Relaxation rate of a birth–death process with saturable gain

A count n = 0, 1, 2, … rises by one at rate b(n) = n + 8(n + 1)/(n + 3) (division + saturable gain) and falls by one at rate d(n) = 0.2n(n − 1) + 3 min(n, 4) (pairwise competition + service). Bound the generator's gap Δ, with no cut-off on n.

Bounds are rounded outwards (lower ones down, upper ones up), and the constant B in Hardy's inequality is rounded up. Percentages come from the printed bounds.

For any observable f, the differences f(n+1) − f(n) decay under a tridiagonal matrix whose row n is −d(n), a(n) = b(n) + d(n+1), −b(n+1). Constants drop out, so its lowest level is Δ. A positive trial vector with successive ratios v(n) gives Chen's Barta-type bound Δ ≥ inf κ(n), κ = a(n) − d(n)/v(n−1) − b(n+1)v(n).
With v = 1, κ = (2n³ + 9n² − 11n − 140)/[5(n + 3)(n + 4)] for n ≥ 4, and runs 2/3, 1.6, 34/15, 2.82, 11/35, 7/9, 11/9, …. Its least value is at n = 4, so Δ ≥ 11/35.
With v = 21/20, κ = (4n⁴ + 171n³ + 680n² − 531n − 10140)/[420(n + 3)(n + 4)] for n ≥ 4, and runs 5/12, 1.40, 181/84, 2.82, 0.45, 13/14, …. Its least value is at n = 0, so Δ ≥ 5/12.

From π(n+1)/π(n) = b(n)/d(n+1), the equilibrium π runs 0.270, 0.240, 0.187, 0.125, 0.072, 0.044, 0.027, 0.016, 0.0093, 0.0051, 0.0027, …, with median 1. Hardy's inequality gives Δ ≥ 1/(4B), where B is the largest product of a tail's probability and the resistance Σ1/(πb) between it and the median. From the unrounded π, the largest on each side are 1/b(0) = 3/8 for n = 0 and 0.3033 × 1.619 for n ≥ 3. So Δ ≥ 1/(4 × 0.492) ≥ 0.508.

To force κ ≥ x, take p(n) = b(n+1)v(n) from the pivots p(n) = a(n) − x − b(n)d(n)/p(n−1):
n | b | d | a | p at x = 1.57, rounded down | at 1.58, up
0 | 8/3 | 0 | 17/3 | 4.096 | 4.087
1 | 5 | 3 | 11.4 | 6.167 | 6.15
2 | 6.8 | 6.4 | 17 | 8.373 | 8.344
3 | 25/3 | 10.2 | 341/15 | 11.01 | 10.97
4 | 68/7 | 14.4 | 180/7 | 11.43 | 11.39
5 | 11 | 16 | 29 | 12.03 | 11.97
6 | 110/9 | 18 | 1468/45 | 12.76 | 12.67
7 | 13.4 | 20.4 | 36.6 | 13.6 | 13.45
8 | 160/11 | 23.2 | 2252/55 | 14.56 | 14.28
9 | 47/3 | 26.4 | 137/3 | 15.69 | 15.13
10 | 218/13 | 30 | 660/13 | 17.13 | 15.94
11 | 125/7 | 34 | 1969/35 | 19.24 | 16.59
12 | 284/15 | 38.4 | 932/15 | – | 16.73
13 | 20 | 43.2 | 68.4 | – | 15.18
14 | 358/17 | 48.4 | 1276/17 | – | 6.335
15 | 199/9 | 54 | 739/9 | – | −107.9
As p(11) ≥ b(12), continue with v = 1. Then κ(12 + j) − 1.57 ≥ (40j³ + 1463j² + 16513j + 51920)/[100(j + 15)(j + 16)] ≥ 0, so Δ ≥ 1.57. The pivot −107.9 shows that a finite block has a level at or below 1.58, so Δ ≤ 1.58.

The same two tests, with x optimized:
pivots kept | tail v | Δ ≥ | Δ ≤ | width over the best upper bound | seconds
3 | 8/7 | 0.542 | 2.90 | 150% | 0.1
5 | 8/7 | 1.03 | 2.21 | 75% | 0.1
8 | 1 | 1.534 | 1.76 | 14% | 0.1
11 | 1 | 1.5687 | 1.609 | 2.6% | 0.1
14 | 1 | 1.57604 | 1.5797 | 0.23% | 0.1
16 | 1 | 1.57655 | 1.57707 | 0.033% | 0.1
19 | 1 | 1.57662 | 1.57665 | 0.0019% | 0.1

So 1.57662 ≤ Δ ≤ 1.57665, a width of 0.0019% of the upper bound. Hardy reaches 32% of that bound, and v = 21/20 reaches 26%. The test function n has ⟨b⟩/Var n ≈ 6.26/3.94, about 1.01 times that bound (uncertified).